Two-electron density-matrix bounds for nitric acid (HNO₃) with O1–H at 1.2 Å, (8e, 7o)

The model geometry is planar Cs, with these bond lengths in Å: N–O1 1.38; N–O2 1.19; N–O3 1.20; O1–H 0.97. Angles: O2–N–O1 114°, O3–N–O1 116°, H–O1–N 104°. Dihedral: O2–N–O1–H 180°. From there O1–H is set to 1.2 Å, the pieces moving rigidly. H is the Coulomb Hamiltonian of 8 electrons in the 7 natural orbitals of a ¹A′ CASSCF/cc-pVDZ solution, with 12 inner orbitals (11 a′, 1 a″) kept full. This finite model is defined by its integrals in double precision, and its lower bounds say nothing about the continuum.

Orbitals (Cs labels; main atomic weights):
1 (a″): π(N–O3); N 2p 46%, O3 2p 45%
2 (a′): σ(N–O2); O2 2p 55%, N 2p 28%
3 (a′): σ(O1–H); O1 2p 65%, H 1s 30%
4 (a″): mixed π; O2 2p 63%, O3 2p 30%
5 (a″): π*(N–O2, N–O3); N 2p 44%, O2 2p 28%
6 (a′): σ*(O1–H); H 1s 63%, O1 2p 26%
7 (a′): σ*(N–O2); O2 2p 35%, N 2p 23%, N 2s 22%

The determinant Φ with occupations |2222000⟩ lies at −279.4279 hartree. E is H's lowest singlet eigenvalue, in millihartree (mEh) from there, and −E will be called the correlation energy. How closely does each positivity condition bound E, and what does it forbid?

Energy bounds are rounded outwards (lower ones down, upper ones up). The gaps and percentages that follow come from the printed numbers, and are rounded down where marked ≥.

⟨H⟩ is linear in the one- and two-electron density matrices (the moments), so its minimum under conditions that every state obeys is a lower bound, here certified in interval arithmetic. The minimizing moments are called the optimum. With annihilators a, occupations n = a†a and their total N, ⟨B†B⟩ ≥ 0 for any linear combination B of monomials aa (D), a†a† (Q) or a†a (G). For aaa (T1) or a†aa (T2), the three-electron terms cancel in ⟨B†B + BB†⟩ ≥ 0. The moments are spin-invariant, and obey the sum rules ⟨X(N − 8)⟩ = ⟨XS_z⟩ = 0 for X = 1 or a†a. So the 8 electrons form 10 singlet and 18 triplet pairs, and the 6 holes 6 and 9. The 353 distinct moments fill blocks of these sizes.
operators | A′ | A″
D, Q, spin 0 | 16 | 12
D, Q, spin 1 | 9 | 12
G, spin 0 | 25 | 24
G, spin 1 | 25 | 24
T1, spin 1/2 | 56 | 56
T1, spin 3/2 | 16 | 19
T2, spin 1/2 | 172 | 171
T2, spin 3/2 | 72 | 75

H couples Φ by V = 172 mEh to a function with occupations |2220200⟩ that lies Δ = 784 above it, so those two alone reach about Δ/2 − √(V² + Δ²/4) = −36. Full CI (254 ¹A′ functions) gives a state Ψ with the leading weights |2222000⟩ 0.924, |2220200⟩ 0.028, |2202020⟩ 0.021, |2121101⟩ 0.0084, |0222200⟩ 0.0061, |2022002⟩ 0.0048 and occupations 1.983, 1.976, 1.954, 1.930, 0.086, 0.045, 0.025. Ψ proves E ≤ −121.062 and is numerically exact, so a lower bound's gap to that is its own slack. Among cheaper upper bounds, CISD (49 functions) gives −114.5, CISDT (131 functions) gives −116.0 and CISDTQ (218 functions) gives −120.954.

In the ladder, Pauli caps each spin orbital at one electron. An eigenvalue is the least value of a condition's mean square over B with coefficients of norm 1, and the last column has those below −10⁻⁵ of the next two conditions, at each optimum.
conditions | E ≥ | gap | gap over −E | seconds | eigenvalues
D | −4795 | 4673.938 | 3861% | 0.1 | Q −3.0, G −12
D+Pauli | −3435 | 3313.938 | 2737% | 0.1 | Q −1.0, G −6.0
DQ | −333 | 211.938 | 175% | 0.2 | G −0.60, T1 −0.16
DG | −140.55 | 19.488 | 16% | 0.2 | Q −0.053, T1 −0.046
DQG | −125.67 | 4.608 | 3.8% | 0.2 | T1 −0.012, T2 −0.023
DQG+T1 | −122.650 | 1.588 | 1.3% | 0.5 | T2 −0.0080
DQG+T2 | −121.294 | 0.232 | 0.19% | 2.6 | –
DQG+T1+T2 | −121.294 | 0.232 | 0.19% | 3.3 | –

D alone lets orbital 3 [σ(O1–H)] hold 4.00 electrons, and Pauli closes 29% of the D gap.

The D+Pauli optimum violates Q, for example on orbitals 3 [σ(O1–H)] and 4 [mixed π]. For B = a†₃↑a†₄↓, B†B = (1−n₃↑)(1−n₄↓) = 1 − n₃↑ − n₄↓ + n₃↑n₄↓ has the mean 0.001 in Ψ, but −0.895 in that optimum. In all, Q closes 94% of the D+Pauli gap. Imposing this inequality alone gives E ≥ −3398, or 1.2% of the gain from Q. All of Q on these 2 orbitals gives E ≥ −2981, or 15% of that gain.

The DQ optimum violates G, for example on orbitals 6 [σ*(O1–H)] and 7 [σ*(N–O2)]. For B = a†₇↑a₆↓, B†B = n₆↓(1−n₇↑) = n₆↓ − n₆↓n₇↑ has the mean 0.022 in Ψ, but −0.034 in that optimum. In all, G closes 98% of the DQ gap. Imposing this inequality alone gains next to nothing. All of G on these 2 orbitals gains next to nothing.

The DG optimum violates Q, for example on orbitals 1 [π(N–O3)], 4 [mixed π] and 5 [π*(N–O2, N–O3)]. Take B₁ = a†₅↑a†₅↓, B₂ = a†₄↑a†₄↓ and B₃ = a†₁↑a†₁↓.
rounded mean of | Ψ | DG
B₁†B₁ = (1−n₅↑)(1−n₅↓) = 1 − n₅↑ − n₅↓ + n₅↑n₅↓ | 0.950 | 0.927
B₂†B₂ = (1−n₄↑)(1−n₄↓) = 1 − n₄↑ − n₄↓ + n₄↑n₄↓ | 0.030 | 0.032
B₃†B₃ = (1−n₁↑)(1−n₁↓) = 1 − n₁↑ − n₁↓ + n₁↑n₁↓ | 0.006 | 0.013
B₁†B₂ = a₅↓a₅↑a†₄↑a†₄↓ = a†₄↑a†₄↓a₅↓a₅↑ | −0.167 | −0.198
B₁†B₃ = a₅↓a₅↑a†₁↑a†₁↓ = a†₁↑a†₁↓a₅↓a₅↑ | −0.078 | −0.140
B₂†B₃ = a₄↓a₄↑a†₁↑a†₁↓ = a†₁↑a†₁↓a₄↓a₄↑ | 0.014 | −0.008
For B = B₁ + 2B₂ + 2B₃, the last column gives ⟨B†B⟩ = 0.927 + 4×0.032 + 4×0.013 − 4×0.198 − 4×0.140 − 8×0.008 = −0.309, against 0.226 in Ψ. In all, Q closes 76% of the DG gap. Imposing this 3×3 block alone gives E ≥ −133.23, or 49% of the gain from Q. All of Q on these 3 orbitals gives E ≥ −129.02, or 77% of that gain.

The DQG optimum violates T1, for example on orbitals 4 [mixed π], 5 [π*(N–O2, N–O3)] and 6 [σ*(O1–H)]. Take B₁ = a₆↑a₅↓a₅↑ and B₂ = a₆↑a₄↓a₄↑ (braces are anticommutators).
rounded mean of | Ψ | DQG
{B₁†, B₁} = n₅↑n₅↓n₆↑ + (1−n₅↑)(1−n₅↓)(1−n₆↑) = 1 − n₅↑ − n₅↓ − n₆↑ + n₅↑n₅↓ + n₅↑n₆↑ + n₅↓n₆↑ | 0.930 | 0.961
{B₂†, B₂} = n₄↑n₄↓n₆↑ + (1−n₄↑)(1−n₄↓)(1−n₆↑) | 0.051 | 0.025
{B₁†, B₂} = [n₆↑ + (1−n₆↑)]a†₅↑a†₅↓a₄↓a₄↑ = a†₅↑a†₅↓a₄↓a₄↑ | −0.167 | −0.169
In the last column the cross term's size exceeds the Cauchy–Schwarz limit √(0.961×0.025) = 0.155. For B = B₁ + 5B₂, ⟨B†B + BB†⟩ = 0.961 + 25×0.025 − 10×0.169 = −0.104, against 0.535 in Ψ. In all, T1 closes 66% of the DQG gap. Imposing this 2×2 block alone gains next to nothing. All of T1 on these 3 orbitals gains next to nothing.

The DQG optimum violates T2, for example on orbitals 4 [mixed π], 5 [π*(N–O2, N–O3)] and 6 [σ*(O1–H)]. Take B₁ = a†₄↓a₆↑a₅↑ and B₂ = a†₅↓a₆↑a₄↑.
rounded mean of | Ψ | DQG
{B₁†, B₁} = (1−n₄↓)n₅↑n₆↑ + n₄↓(1−n₅↑)(1−n₆↑) = n₄↓ − n₄↓n₅↑ − n₄↓n₆↑ + n₅↑n₆↑ | 0.932 | 0.960
{B₂†, B₂} = n₄↑(1−n₅↓)n₆↑ + (1−n₄↑)n₅↓(1−n₆↑) | 0.051 | 0.021
{B₁†, B₂} = −[n₆↑ + (1−n₆↑)]a†₅↑a†₅↓a₄↓a₄↑ = −a†₅↑a†₅↓a₄↓a₄↑ | 0.167 | 0.169
In the last column the cross term's size exceeds the Cauchy–Schwarz limit √(0.960×0.021) = 0.142. For B = B₁ − 5B₂, ⟨B†B + BB†⟩ = 0.960 + 25×0.021 − 10×0.169 = −0.205, against 0.537 in Ψ. In all, T2 closes 95% of the DQG gap. Imposing this 2×2 block alone gains next to nothing. All of T2 on these 3 orbitals gives E ≥ −125.65, or 0.5% of the gain from T2.

The DQG+T1 optimum violates T2, for example on orbitals 3 [σ(O1–H)], 4 [mixed π] and 6 [σ*(O1–H)]. Take B₁ = a†₆↓a₃↓a₃↑, B₂ = n₃↑a₆↑, B₃ = n₄↓a₆↑ and B₄ = n₆↓a₆↑, with {B₁†, B₃} = 0.
rounded mean of | Ψ | DQG+T1
{B₁†, B₁} = n₃↑n₃↓(1−n₆↓) + (1−n₃↑)(1−n₃↓)n₆↓ = n₆↓ + n₃↑n₃↓ − n₃↑n₆↓ − n₃↓n₆↓ | 0.9984 | 0.9982
{B₂†, B₂} = n₃↑n₆↑ + n₃↑(1−n₆↑) | 0.9772 | 0.9770
{B₃†, B₃} = n₄↓n₆↑ + n₄↓(1−n₆↑) | 0.9652 | 0.9642
{B₄†, B₄} = n₆↑n₆↓ + (1−n₆↑)n₆↓ | 0.0227 | 0.0229
{B₁†, B₂} = −a†₃↑a₆↑a₃↑a†₃↑a†₃↓a₆↓ = −a†₃↑a†₃↓a₆↓a₆↑ | 0.1463 | 0.1465
{B₁†, B₄} = a†₃↑a†₃↓a₆↓a†₆↓a₆↓a₆↑ = a†₃↑a†₃↓a₆↓a₆↑ | −0.1463 | −0.1465
{B₂†, B₃} = n₃↑n₄↓n₆↑ + n₃↑n₄↓(1−n₆↑) = n₃↑n₄↓ | 0.9434 | 0.9510
{B₂†, B₄} = n₃↑n₆↑n₆↓ + n₃↑(1−n₆↑)n₆↓ = n₃↑n₆↓ | 0.0005 | 0.0006
{B₃†, B₄} = n₄↓n₆↑n₆↓ + n₄↓(1−n₆↑)n₆↓ = n₄↓n₆↓ | 0.0218 | 0.0131
For B = B₁ − 2B₂ + 2B₃ + 4B₄, the last column gives ⟨B†B + BB†⟩ = 0.9982 + 4×0.9770 + 4×0.9642 + 16×0.0229 − 4×0.1465 − 8×0.1465 − 8×0.9510 − 16×0.0006 + 16×0.0131 = −0.0366, against 0.1692 in Ψ. In all, T2 closes 85% of the DQG+T1 gap. Imposing this 4×4 block alone gives E ≥ −122.634, or 1.2% of the gain from T2. All of T2 on these 3 orbitals gives E ≥ −122.629, or 1.5% of that gain.

The optima's moments, here and above, are uncertified. In this selection, n with no arrow counts both spins, and S is an orbital's spin.
rounded mean of | Ψ | DQG+T1+T2 | DQG+T1 | DQG | DQ
n₁ | 1.983 | 1.983 | 1.982 | 1.979 | 1.946
n₂ | 1.976 | 1.975 | 1.975 | 1.974 | 1.867
n₃ | 1.954 | 1.954 | 1.954 | 1.953 | 1.897
n₄ | 1.930 | 1.930 | 1.928 | 1.927 | 1.880
n₅ | 0.086 | 0.087 | 0.089 | 0.093 | 0.174
n₆ | 0.045 | 0.045 | 0.046 | 0.048 | 0.102
n₇ | 0.025 | 0.025 | 0.026 | 0.027 | 0.134
a†₅↑a†₅↓a₄↓a₄↑ | −0.167 | −0.167 | −0.170 | −0.169 | −0.267
a†₆↑a†₆↓a₃↓a₃↑ | −0.146 | −0.146 | −0.147 | −0.148 | −0.176
a†₅↑a†₅↓a₁↓a₁↑ | −0.078 | −0.078 | −0.080 | −0.087 | −0.162
S₂·S₇ | −0.008 | −0.008 | −0.009 | −0.009 | 0.000
S₄·S₅ | −0.006 | −0.006 | −0.006 | −0.005 | −0.004

So −121.294 ≤ E ≤ −121.062. CISD provably holds at least 114.5/125.67 ≥ 91.1% of the correlation energy by DQG, and 114.5/121.294 ≥ 94.3% by DQG+T1+T2.